Delsarte–Yudin bounds for 72 axes on ℝP³ with the soft-core repulsion 1/(1 + (r/0.6)⁶)

N = 72 undirected axes in ℝ⁴ act as classical particles. Two at an angle θ have the distance r = sin θ. (As unit quaternions they are orientations of a rigid body, and θ is half the rotation angle.) The energy E sums 1/(1 + (r/0.6)⁶) over all 2556 pairs, and E₀ is its minimum. Particles may coincide.

Bounds are rounded outwards (lower ones down, upper ones up). Gaps and the slack on the trial come from the printed bounds, and shares of the slack are rounded so that they add up.

Write 1/(1 + (r/0.6)⁶) as f(t), with t = cos²θ. The zonal polynomials of ℝP³ are P₁ = (4t − 1)/3, P₂ = (16t² − 12t + 1)/5, P₃ = (64t³ − 80t² + 24t − 1)/7, P₄ = (256t⁴ − 448t³ + 240t² − 40t + 1)/9, P₅ = (1024t⁵ − 2304t⁴ + 1792t³ − 560t² + 60t − 1)/11, … By the addition theorem, each structure factor S_k = 1 + (1/36) Σ_pairs P_k(t) is a sum of squares. For h = Σ c_k P_k,
E = 2592 c₀ − 36 h(1) + Σ_pairs (f − h) + 36 Σ_(k≥1) c_k S_k,
so E₀ ≥ 2592 c₀ − 36 h(1) if h ≤ f and c₁, c₂, … ≥ 0. Numerically f = 0.179 + 0.632 P₁ + 0.435 P₂ − 0.0106 P₃ − 0.189 P₄ − 0.109 P₅ + 0.00586 P₆ + … The negative P₃ term rules out h = f.

Linear programs find h, and interval arithmetic proves h ≤ f. The dual optimum (uncertified) gives a particle w partners at each contact point t, and its first negative S_k shows the least degree worth trying next.
degree | t (w) with w ≥ 0.01 | f(t) | lower bound | next S_k ≤ −0.002 (k ≤ 20) | seconds
1 | 0.239 (71) | 0.096 | 245 | S₂ = −13 | 0.05
2 | 0 (32.1), 0.411 (37.2), 1 (1.7) | 0.045, 0.186, 1 | 362.22 | S₃ = −3.0 | 0.04
3 | 0 (30), 0.375 (38.4), 1 (2.6) | 0.045, 0.16, 1 | 363.53 | S₅ = −1.6 | 0.04
5 | 0.008 (31.6), 0.386 (36.9), 1 (2.5) | 0.046, 0.168, 1 | 364.80 | – | 0.05

The best of 300 descents puts the particles on 21 sites, to within r = 0.02: 10 sites holding 4, 10 sites holding 3 and 1 site holding 2. Between sites t runs from 0 to 0.468. Its S_k start 0.0039, 0.027, 0.69, 9.5, 1.1, 2.1. Its verified energy gives 364.80 ≤ E₀ ≤ 369.23. Random positions average 457.39, so the correlation energy (the amount that the upper bound saves) is 88.16. Relative to the correlation energy, the gap is 141% at degree 1, 8.0% at 2, 6.5% at 3 and 5.0% at 5.

A short certificate is exactly
h = 0.15459 + 0.4965 P₁ + 0.3033 P₂ + 0.0215 P₃ + 0.0241 P₅,
with h ≤ f proved on 17 subintervals. It has h(1) = 0.99999 against f(1) = 1, so E₀ ≥ 364.69. Its slack on the trial is 4.54. From unrounded values, the S_k supply 41.6% of that, including S₂ (6.5%), S₃ (11.8%) and S₅ (21.8%). The table shares out the rest, assigning the trial's pairs to the nearest local minimum of f − h.
t | P₁, P₂, P₃, P₅ | f | h | pairs | share of slack
0.008 | −0.323, 0.181, −0.116, −0.05 | 0.04561 | 0.04557 | 1168 | 11.8%
0.386 | 0.181, −0.25, 0.004, −0.054 | 0.16775 | 0.16770 | 1297 | 46.6%
1 | 1, 1, 1, 1 | 1.00000 | 0.99999 | 91 | under 0.1%

The same h gives E₀ ≥ 0.077295N² − 0.499995N for every N.
N | lower | trial's sites × occupancy | upper
70 | 343.74 | 9×4 + 10×3 + 2×2 | 348.50
71 | 354.14 | 11×4 + 7×3 + 3×2 | 359.26
72 | 364.69 | 10×4 + 10×3 + 1×2 | 369.23
73 | 375.40 | 1×5 + 9×4 + 10×3 + 1×2 | 380.56
74 | 386.26 | 1×5 + 11×4 + 7×3 + 2×2 | 392.22

Must particles come close? If all pairs have r ≥ r₀, h ≤ f is only needed there, and degree 20 gives E ≥ 365.38 for r₀ = 0.05, E ≥ 367.48 for r₀ = 0.1 and E ≥ 377.37 for r₀ = 0.2. The last exceeds the upper bound, so every ground state has a pair with r < 0.2.